Which excitation classes a density-matrix bound needs: singlet AlH₂⁻ with Al–H1 at 2.1 Å, (6e, 6o)

The model geometry, chosen for the singlet, is C2v, with these bond lengths in Å: each Al–H 1.71. Angle: H1–Al–H2 92°. From there Al–H1 is set to 2.1 Å, the pieces moving rigidly. H is the Coulomb Hamiltonian of 6 electrons in the 6 natural orbitals of a ¹A′ CASSCF/def2-SVP solution, with 5 inner orbitals (4 a′, 1 a″) kept full. This finite model is defined by its integrals in double precision, and its lower bounds say nothing about the continuum.

Orbitals (Cs labels; main atomic weights):
1 (a′): σ(Al–H2); H2 1s 55%, Al 3s 21%
2 (a′): σ(Al–H1); H1 1s 59%, Al 3p 27%
3 (a′): on Al; Al 3s 54%, Al 3p 40%
4 (a″): Al 3pπ
5 (a′): σ*(Al–H1); Al 3p 52%, H1 1s 35%
6 (a′): σ*(Al–H2); Al 3p 48%, H2 1s 36%

The determinant Φ with occupations |222000⟩ lies at −242.9237 hartree. E is H's lowest singlet eigenvalue, in millihartree (mEh) from there, and −E will be called the correlation energy. If operators are sorted by whether each index is filled or empty in Φ, which classes tighten the lower bound?

Energy bounds are rounded outwards (lower ones down, upper ones up). The gaps and percentages that follow come from the printed numbers.

⟨H⟩ is linear in the one- and two-electron density matrices (the moments), so its minimum under conditions that every state obeys is a lower bound, here certified in interval arithmetic. The minimizing moments are called the optimum. With annihilators a, occupations n = a†a and their total N, ⟨B†B⟩ ≥ 0 for any linear combination B of monomials aa (D), a†a† (Q) or a†a (G). For aaa (T1) or a†aa (T2), the three-electron terms cancel in ⟨B†B + BB†⟩ ≥ 0. The moments are spin-invariant, and obey the sum rules ⟨X(N − 6)⟩ = ⟨XS_z⟩ = 0 for X = 1 or a†a.

Full CI (100 ¹A′ functions) gives a state Ψ with the leading weights |222000⟩ 0.929, |220200⟩ 0.038, |202020⟩ 0.015, |022002⟩ 0.0072, |211020⟩ 0.0029, |112002⟩ 0.0020 and occupations 1.979, 1.961, 1.914, 0.081, 0.041, 0.023. Ψ proves E ≤ −47.3254 and is numerically exact, so a lower bound's gap to that is its own slack. DQG gives E ≥ −49.66 in 0.09 s, a gap of 2.3346 mEh, or 4.9% of the correlation energy.

Write o for an annihilator on the filled orbitals 1, 2 and 3, and v for one on the empty 4, 5 and 6. The column Φ has ⟨B†B⟩, or ⟨B†B + BB†⟩, in Φ for a monomial B on distinct spin orbitals. Moments are uncertified. Barring one class of monomials from the B of DQG gives:
class | monomials | Φ | E ≥ without it | factor on the gap
oo (D) | C(6,2) = 15 | 1 | −51.25 | ×1.68
ov (D) | 6×6 = 36 | 0 | −49.85 | ×1.08
vv (D) | C(6,2) = 15 | 0 | −51.33 | ×1.72
o†o† (Q) | C(6,2) = 15 | 0 | −52.92 | ×2.40
o†v† (Q) | 6×6 = 36 | 0 | −50.66 | ×1.43
v†v† (Q) | C(6,2) = 15 | 1 | −52.78 | ×2.34
o†o (G) | 6×6 = 36 | 0 | −55.02 | ×3.30
o†v (G) | 6×6 = 36 | 0 | −55.78 | ×3.62
v†o (G) | 6×6 = 36 | 1 | −54.31 | ×2.99
v†v (G) | 6×6 = 36 | 0 | −52.44 | ×2.19

Without vv, the optimum violates D, for example on orbitals 3 [on Al], 4 [Al 3pπ] and 5 [σ*(Al–H1)]. Take B₁ = a₃↓a₃↑, B₂ = a₄↓a₄↑ and B₃ = a₅↓a₅↑.
rounded mean of | Ψ | optimum
B₁†B₁ = n₃↑n₃↓ | 0.954 | 0.948
B₂†B₂ = n₄↑n₄↓ | 0.041 | 0.048
B₃†B₃ = n₅↑n₅↓ | 0.020 | 0.021
B₁†B₂ = a†₃↑a†₃↓a₄↓a₄↑ | −0.192 | −0.199
B₁†B₃ = a†₃↑a†₃↓a₅↓a₅↑ | −0.027 | −0.042
B₂†B₃ = a†₄↑a†₄↓a₅↓a₅↑ | 0.004 | −0.024
For B = B₁ + 3B₂ + 2B₃, the last column gives ⟨B†B⟩ = 0.948 + 9×0.048 + 4×0.021 − 6×0.199 − 4×0.042 − 12×0.024 = −0.186, against 0.191 in Ψ.

Without o†o†, the optimum violates Q, for example on orbitals 1 [σ(Al–H2)], 3 [on Al] and 4 [Al 3pπ]. Take B₁ = a†₄↑a†₄↓, B₂ = a†₃↑a†₃↓ and B₃ = a†₁↑a†₁↓.
rounded mean of | Ψ | optimum
B₁†B₁ = (1−n₄↑)(1−n₄↓) = 1 − n₄↑ − n₄↓ + n₄↑n₄↓ | 0.959 | 0.953
B₂†B₂ = (1−n₃↑)(1−n₃↓) = 1 − n₃↑ − n₃↓ + n₃↑n₃↓ | 0.040 | 0.042
B₃†B₃ = (1−n₁↑)(1−n₁↓) = 1 − n₁↑ − n₁↓ + n₁↑n₁↓ | 0.008 | 0.011
B₁†B₂ = a₄↓a₄↑a†₃↑a†₃↓ = a†₃↑a†₃↓a₄↓a₄↑ | −0.192 | −0.199
B₁†B₃ = a₄↓a₄↑a†₁↑a†₁↓ = a†₁↑a†₁↓a₄↓a₄↑ | −0.007 | −0.046
B₂†B₃ = a₃↓a₃↑a†₁↑a†₁↓ = a†₁↑a†₁↓a₃↓a₃↑ | 0.003 | −0.002
For B = B₁ + 4B₂ + 3B₃, the last column gives ⟨B†B⟩ = 0.953 + 16×0.042 + 9×0.011 − 8×0.199 − 6×0.046 − 24×0.002 = −0.192, against 0.165 in Ψ.

Without o†v, the optimum violates G, for example on orbitals 2 [σ(Al–H1)], 3 [on Al], 5 [σ*(Al–H1)] and 6 [σ*(Al–H2)]. Take B₁ = a†₅↓a₂↓, B₂ = a†₂↑a₅↑ and B₃ = a†₃↓a₆↓.
rounded mean of | Ψ | optimum
B₁†B₁ = n₂↓(1−n₅↓) = n₂↓ − n₂↓n₅↓ | 0.977 | 0.971
B₂†B₂ = (1−n₂↑)n₅↑ = n₅↑ − n₂↑n₅↑ | 0.018 | 0.023
B₃†B₃ = (1−n₃↓)n₆↓ = n₆↓ − n₃↓n₆↓ | 0.001 | 0.012
B₁†B₂ = a†₂↓a₅↓a†₂↑a₅↑ = a†₂↑a†₂↓a₅↓a₅↑ | −0.123 | −0.136
B₁†B₃ = a†₂↓a₅↓a†₃↓a₆↓ = a†₂↓a†₃↓a₆↓a₅↓ | 0.003 | 0.086
B₂†B₃ = a†₅↑a₂↑a†₃↓a₆↓ = −a†₃↓a†₅↑a₆↓a₂↑ | 0.000 | 0.001
For B = B₁ + 4B₂ − 4B₃, the last column gives ⟨B†B⟩ = 0.971 + 16×0.023 + 16×0.012 − 8×0.136 − 8×0.086 − 32×0.001 = −0.277, against 0.273 in Ψ.

Now add one three-index class to DQG. An eigenvalue is the least value of a condition's mean square over B with coefficients of norm 1, here at the DQG optimum (– if above −10⁻⁵).
class | monomials | Φ | eigenvalue | E ≥ | gap closed
ooo (T1) | C(6,3) = 20 | 1 | – | −49.66 | 0%
oov (T1) | C(6,2)×6 = 90 | 0 | −0.0039 | −49.065 | 25%
ovv (T1) | 6×C(6,2) = 90 | 0 | −0.0034 | −49.088 | 25%
vvv (T1) | C(6,3) = 20 | 1 | – | −49.66 | 0%
o†oo (T2) | 6×C(6,2) = 90 | 0 | −0.0020 | −49.56 | 4.3%
o†ov (T2) | 6×6×6 = 216 | 0 | −0.0027 | −49.217 | 19%
o†vv (T2) | 6×C(6,2) = 90 | 1 | – | −49.66 | 0%
v†oo (T2) | 6×C(6,2) = 90 | 1 | – | −49.66 | 0%
v†ov (T2) | 6×6×6 = 216 | 0 | −0.0038 | −48.921 | 32%
v†vv (T2) | 6×C(6,2) = 90 | 0 | −0.0025 | −49.49 | 7.3%

Within v†ov, the DQG optimum violates T2, for example on orbitals 3 [on Al], 5 [σ*(Al–H1)] and 6 [σ*(Al–H2)]. Take B₁ = a†₅↓a₆↑a₃↑ and B₂ = a†₆↓a₆↑a₃↑ (braces are anticommutators).
rounded mean of | Ψ | DQG
{B₁†, B₁} = n₃↑(1−n₅↓)n₆↑ + (1−n₃↑)n₅↓(1−n₆↑) = n₅↓ − n₃↑n₅↓ + n₃↑n₆↑ − n₅↓n₆↑ | 0.0129 | 0.0082
{B₂†, B₂} = n₃↑n₆↑(1−n₆↓) + (1−n₃↑)(1−n₆↑)n₆↓ | 0.0003 | 0.0001
{B₁†, B₂} = −[n₃↑n₆↑ − (1−n₃↑)(1−n₆↑)]a†₆↓a₅↓ = (1 − n₃↑ − n₆↑)a†₆↓a₅↓ | 0.0012 | 0.0035
In the last column the cross term's size exceeds the Cauchy–Schwarz limit √(0.0082×0.0001) = 0.0009. For B = B₁ − 2B₂, ⟨B†B + BB†⟩ = 0.0082 + 4×0.0001 − 4×0.0035 = −0.0054, against 0.0093 in Ψ. Alone, this 2×2 block gives E ≥ −49.61, closing 2.1% of the gap.

Two classes in the same B also bring their cross terms. The best six of the 21 pairs within T1 or T2:
pair | their separate shares | E ≥ | gap closed
o†ov with v†ov | 19% and 32% | −48.156 | 64%
oov with ovv | 25% and 25% | −48.316 | 58%
oov with vvv | 25% and 0% | −48.365 | 55%
o†vv with v†ov | 0% and 32% | −48.577 | 46%
ooo with ovv | 0% and 25% | −48.583 | 46%
o†ov with v†oo | 19% and 0% | −48.673 | 42%

Across o†ov and v†ov, the DQG optimum violates T2, for example on orbitals 2 [σ(Al–H1)], 3 [on Al] and 6 [σ*(Al–H2)]. Take B₁ = a†₃↓a₆↑a₂↑ and B₂ = a†₆↓a₆↑a₂↑.
rounded mean of | Ψ | DQG
{B₁†, B₁} = n₂↑(1−n₃↓)n₆↑ + (1−n₂↑)n₃↓(1−n₆↑) = n₃↓ − n₂↑n₃↓ + n₂↑n₆↑ − n₃↓n₆↑ | 0.0164 | 0.0149
{B₂†, B₂} = n₂↑n₆↑(1−n₆↓) + (1−n₂↑)(1−n₆↑)n₆↓ | 0.0003 | 0.0003
{B₁†, B₂} = −[n₂↑n₆↑ − (1−n₂↑)(1−n₆↑)]a†₆↓a₃↓ = (1 − n₂↑ − n₆↑)a†₆↓a₃↓ | 0.0001 | 0.0037
In the last column the cross term's size exceeds the Cauchy–Schwarz limit √(0.0149×0.0003) = 0.0021. For B = B₁ − 3B₂, ⟨B†B + BB†⟩ = 0.0149 + 9×0.0003 − 6×0.0037 = −0.0046, against 0.0185 in Ψ. Alone, this 2×2 block gives E ≥ −49.63, closing 1.3% of the gap.

Across oov and ovv, the DQG optimum violates T1, for example on orbitals 2 [σ(Al–H1)], 3 [on Al], 5 [σ*(Al–H1)] and 6 [σ*(Al–H2)]. Take B₁ = a₆↑a₃↑a₂↑, B₂ = a₅↑a₃↑a₂↑ and B₃ = a₆↑a₅↑a₂↑.
rounded mean of | Ψ | DQG
{B₁†, B₁} = n₂↑n₃↑n₆↑ + (1−n₂↑)(1−n₃↑)(1−n₆↑) = 1 − n₂↑ − n₃↑ − n₆↑ + n₂↑n₃↑ + n₂↑n₆↑ + n₃↑n₆↑ | 0.0094 | 0.0079
{B₂†, B₂} = n₂↑n₃↑n₅↑ + (1−n₂↑)(1−n₃↑)(1−n₅↑) | 0.0008 | 0.0020
{B₃†, B₃} = n₂↑n₅↑n₆↑ + (1−n₂↑)(1−n₅↑)(1−n₆↑) | 0.0007 | 0.0014
{B₁†, B₂} = [n₂↑n₃↑ − (1−n₂↑)(1−n₃↑)]a†₆↑a₅↑ = −(1 − n₂↑ − n₃↑)a†₆↑a₅↑ | −0.0012 | −0.0031
{B₁†, B₃} = [n₂↑n₆↑ − (1−n₂↑)(1−n₆↑)]a†₃↑a₅↑ = −(1 − n₂↑ − n₆↑)a†₃↑a₅↑ | −0.0001 | −0.0023
{B₂†, B₃} = −[n₂↑n₅↑ − (1−n₂↑)(1−n₅↑)]a†₃↑a₆↑ = (1 − n₂↑ − n₅↑)a†₃↑a₆↑ | 0.0000 | −0.0008
For B = B₁ + 2B₂ + 2B₃, the last column gives ⟨B†B + BB†⟩ = 0.0079 + 4×0.0020 + 4×0.0014 − 4×0.0031 − 4×0.0023 − 8×0.0008 = −0.0065, against 0.0102 in Ψ. Alone, this 3×3 block gives E ≥ −49.64, closing 0.9% of the gap.

From the best pair, classes are added according to the eigenvalue that they expose at the last optimum.
added | eigenvalue | spin-adapted operators | E ≥ | gap over −E | DQG gap closed | seconds
o†ov, v†ov | −0.0046 | 162 | −48.156 | 1.8% | 64% | 0.3
o†vv | −0.0018 | 198 | −47.838 | 1.1% | 78% | 0.3
o†oo | −0.0014 | 234 | −47.4406 | 0.24% | 95% | 0.4
v†oo | −0.00006 | 270 | −47.4012 | 0.16% | 97% | 0.5
v†vv | −0.00008 | 306 | −47.3336 | 0.017% | 99.6% | 0.7
ooo, oov, ovv, vvv | not calculated | 396 | −47.3335 | 0.017% | 99.7% | 0.8

With 41% of the operators, o†ov and v†ov bring 65% of what all of T1 and T2 bring.